Sharing out the kinetic energy in H₇⁶⁺ as a piece of the face-centred cubic lattice

Nuclei 1–7, each of charge 1, are fixed at (0,0,0), (1,1,0), (1,1,2), (1,2,1), (2,0,0), (2,1,1) and (3,2,1), in units of 0.6/√2. An electron in ℝ³, at distances r₁, …, r₇ from them, has H = −½Δ − 1/r₁ − … − 1/r₇ in atomic units. How well do fragments of fewer than 7 nuclei bound its ground energy E from below?

Bounds are rounded outwards (lower ones down, upper ones up). Gaps, and the percentages of them closed, come from the printed bounds.

The point group is C₁, and no two sites are equivalent. The distances are
site | to 1 | to 2 | to 3 | to 4 | to 5 | to 6 | to 7
1 | 0 | 0.6 | 1.04 | 1.04 | 0.849 | 1.04 | 1.59
2 | 0.6 | 0 | 0.849 | 0.6 | 0.6 | 0.6 | 1.04
3 | 1.04 | 0.849 | 0 | 0.6 | 1.04 | 0.6 | 1.04
4 | 1.04 | 0.6 | 0.6 | 0 | 1.04 | 0.6 | 0.849
5 | 0.849 | 0.6 | 1.04 | 1.04 | 0 | 0.6 | 1.04
6 | 1.04 | 0.6 | 0.6 | 0.6 | 0.6 | 0 | 0.6
7 | 1.59 | 1.04 | 1.04 | 0.849 | 1.04 | 0.6 | 0

If H is an average of Hamiltonians with charges on fewer sites, E is at least the average of their ground energies, since H's ground state is a trial state for each of these fragments. Single atoms do best with charge 7 each and the weights 1/7, 1/7, 1/7, 1/7, 1/7, 1/7 and 1/7, which gives E ≥ −24.5. For more sites, a search with linear programs picks weights, and charges in steps of 0.5. Beyond pairs it skips some sets of sites, favouring the most spread out. Pairs are certified in spheroidal coordinates, larger fragments by Birman–Schwinger.

With nearest-neighbour pairs:
−½Δ − 4/r₁ − 2.5/r₂ (sites 0.6 apart) ≥ −12.49, weight 1/4
−½Δ − 2.5/r₂ − 4/r₅ (sites 0.6 apart) ≥ −12.49, weight 3/20
−½Δ − 4/r₃ − 4/r₄ (sites 0.6 apart) ≥ −16.22, weight 1/4
−½Δ − 4/r₅ − 2.5/r₆ (sites 0.6 apart) ≥ −12.49, weight 1/10
−½Δ − 3/r₆ − 4/r₇ (sites 0.6 apart) ≥ −13.57, weight 1/4
The charges add up: (1/4)(4) = 1 on {1}; (1/4)(2.5) + (3/20)(2.5) = 1 on {2}; (1/4)(4) = 1 on {3}; (1/4)(4) = 1 on {4}; (3/20)(4) + (1/10)(4) = 1 on {5}; (1/10)(2.5) + (1/4)(3) = 1 on {6}; (1/4)(4) = 1 on {7}. So E ≥ −(1/4)(12.49) − (3/20)(12.49) − (1/4)(16.22) − (1/10)(12.49) − (1/4)(13.57) ≥ −13.70.

With all pairs:
−½Δ − 3.5/r₁ − 3.5/r₆ (sites 1.04 apart) ≥ −10.19, weight 2/7
−½Δ − 3.5/r₂ − 3.5/r₃ (sites 0.849 apart) ≥ −11.22, weight 1/7
−½Δ − 3.5/r₂ − 3.5/r₇ (sites 1.04 apart) ≥ −10.19, weight 1/7
−½Δ − 3.5/r₃ − 3.5/r₇ (sites 1.04 apart) ≥ −10.19, weight 1/7
−½Δ − 3.5/r₄ − 3.5/r₅ (sites 1.04 apart) ≥ −10.19, weight 2/7
The charges add up: (2/7)(3.5) = 1 on {1}; (1/7)(3.5) + (1/7)(3.5) = 1 on {2}; (1/7)(3.5) + (1/7)(3.5) = 1 on {3}; (2/7)(3.5) = 1 on {4}; (2/7)(3.5) = 1 on {5}; (2/7)(3.5) = 1 on {6}; (1/7)(3.5) + (1/7)(3.5) = 1 on {7}. So E ≥ −(2/7)(10.19) − (1/7)(11.22) − (1/7)(10.19) − (1/7)(10.19) − (2/7)(10.19) ≥ −10.34.

With triples:
−½Δ − 1/r₁ − 3/r₄ − 3/r₅ (sites 1.04, 0.849, 1.04 apart) ≥ −9.24, weight 1/24
−½Δ − 1.5/r₁ − 3/r₄ − 3/r₅ ≥ −9.87, weight 1/10
−½Δ − 2/r₁ − 1.5/r₄ − 2.5/r₆ (sites 1.04, 1.04, 0.6 apart) ≥ −7.74, weight 3/10
−½Δ − 2.5/r₁ − 1.5/r₄ − 3/r₆ ≥ −9.68, weight 1/12
−½Δ − 3/r₂ − 2.5/r₃ − 2/r₇ (sites 0.849, 1.04, 1.04 apart) ≥ −10.00, weight 3/20
−½Δ − 3/r₂ − 2.5/r₃ − 2.5/r₇ ≥ −10.61, weight 1/10
−½Δ − 2.5/r₂ − 2/r₅ − 2/r₇ (sites 0.6, 1.04, 1.04 apart) ≥ −8.74, weight 1/10
−½Δ − 3/r₃ − 3/r₅ − 2/r₇ (sites 1.04, 1.04, 1.04 apart) ≥ −10.23, weight 1/8
The charges add up: (1/24)(1) + (1/10)(1.5) + (3/10)(2) + (1/12)(2.5) = 1 on {1}; (3/20)(3) + (1/10)(3) + (1/10)(2.5) = 1 on {2}; (3/20)(2.5) + (1/10)(2.5) + (1/8)(3) = 1 on {3}; (1/24)(3) + (1/10)(3) + (3/10)(1.5) + (1/12)(1.5) = 1 on {4}; (1/24)(3) + (1/10)(3) + (1/10)(2) + (1/8)(3) = 1 on {5}; (3/10)(2.5) + (1/12)(3) = 1 on {6}; (3/20)(2) + (1/10)(2.5) + (1/10)(2) + (1/8)(2) = 1 on {7}. So E ≥ −(1/24)(9.24) − (1/10)(9.87) − (3/10)(7.74) − (1/12)(9.68) − (3/20)(10.00) − (1/10)(10.61) − (1/10)(8.74) − (1/8)(10.23) ≥ −9.22.

With quadruples:
−½Δ − 1/r₁ − 1/r₃ − 2.5/r₄ − 2.5/r₅ (sites 1.04, 1.04, 0.849, 0.6, 1.04, 1.04 apart) ≥ −8.70, weight 2/31
−½Δ − 1.5/r₁ − 1/r₃ − 2.5/r₄ − 2.5/r₅ ≥ −9.33, weight 1/31
−½Δ − 1.5/r₁ − 2.5/r₄ − 2.5/r₅ − 1.5/r₇ (sites 1.04, 0.849, 1.59, 1.04, 0.849, 1.04 apart) ≥ −9.61, weight 1/31
−½Δ − 2/r₁ − 1.5/r₄ − 2.5/r₆ (sites 1.04, 1.04, 0.6 apart) ≥ −7.74, weight 10/31
−½Δ − 2/r₁ − 2/r₄ − 2/r₆ − 0.5/r₇ (sites 1.04, 1.04, 1.59, 0.6, 0.849, 0.6 apart) ≥ −8.23, weight 3/31
−½Δ − 2/r₂ − 2/r₃ − 1.5/r₅ − 2/r₇ (sites 0.849, 0.6, 1.04, 1.04, 1.04, 1.04 apart) ≥ −9.16, weight 8/31
−½Δ − 2.5/r₂ − 2/r₃ − 1.5/r₅ − 2/r₇ ≥ −10.28, weight 6/31
The charges add up: (2/31)(1) + (1/31)(1.5) + (1/31)(1.5) + (10/31)(2) + (3/31)(2) = 1 on {1}; (8/31)(2) + (6/31)(2.5) = 1 on {2}; (2/31)(1) + (1/31)(1) + (8/31)(2) + (6/31)(2) = 1 on {3}; (2/31)(2.5) + (1/31)(2.5) + (1/31)(2.5) + (10/31)(1.5) + (3/31)(2) = 1 on {4}; (2/31)(2.5) + (1/31)(2.5) + (1/31)(2.5) + (8/31)(1.5) + (6/31)(1.5) = 1 on {5}; (10/31)(2.5) + (3/31)(2) = 1 on {6}; (1/31)(1.5) + (3/31)(0.5) + (8/31)(2) + (6/31)(2) = 1 on {7}. So E ≥ −(2/31)(8.70) − (1/31)(9.33) − (1/31)(9.61) − (10/31)(7.74) − (3/31)(8.23) − (8/31)(9.16) − (6/31)(10.28) ≥ −8.82.

All 7 nuclei together, with 7 Sturmian shells each, give −8.425 ≤ E ≤ −8.414 in 1.0 s. Gaps are measured from −8.414.
fragments | site sets tried | lower | gap/(−E) | previous gap closed | added time
atoms | 7 | −24.5 | 191% | – | –
nearest-neighbour pairs | 9 | −13.70 | 63% | 67% | 0.4 s
all pairs | 21 | −10.34 | 23% | 64% | 0.3 s
triples | 13 | −9.22 | 9.6% | 58% | 14 s
quadruples | 10 | −8.82 | 4.8% | 50% | 31 s

By weight, the chosen pairs are 1.01 apart, against 0.850 over all 21 pairs. Searching again without one pair takes −10.34 to −10.71 for {1,6}, −10.62 for {2,3}, −10.62 for {4,5}, −10.53 for {2,7} and −10.49 for {3,7}. The pair bound lets each fragment choose its own state, with these uncertified moments:
state | ⟨−½Δ⟩ | ⟨1/r⟩ at 1 | ⟨1/r⟩ at 2 | ⟨1/r⟩ at 3 | ⟨1/r⟩ at 4 | ⟨1/r⟩ at 5 | ⟨1/r⟩ at 6 | ⟨1/r⟩ at 7
{1,6}, charges 3.5, 3.5 | 5.45 | 2.23 | – | – | – | – | 2.23 | –
{2,3}, charges 3.5, 3.5 | 5.84 | – | 2.44 | 2.44 | – | – | – | –
{2,7}, charges 3.5, 3.5 | 5.45 | – | 2.23 | – | – | – | – | 2.23
{3,7}, charges 3.5, 3.5 | 5.45 | – | – | 2.23 | – | – | – | 2.23
{4,5}, charges 3.5, 3.5 | 5.45 | – | – | – | 2.23 | 2.23 | – | –
all 7 | 2.8 | 1.22 | 1.91 | 1.55 | 1.74 | 1.53 | 2.06 | 1.25
On average they pay 5.51 of kinetic energy for 15.9 of attraction, where the real state pays 2.8 for 11.2.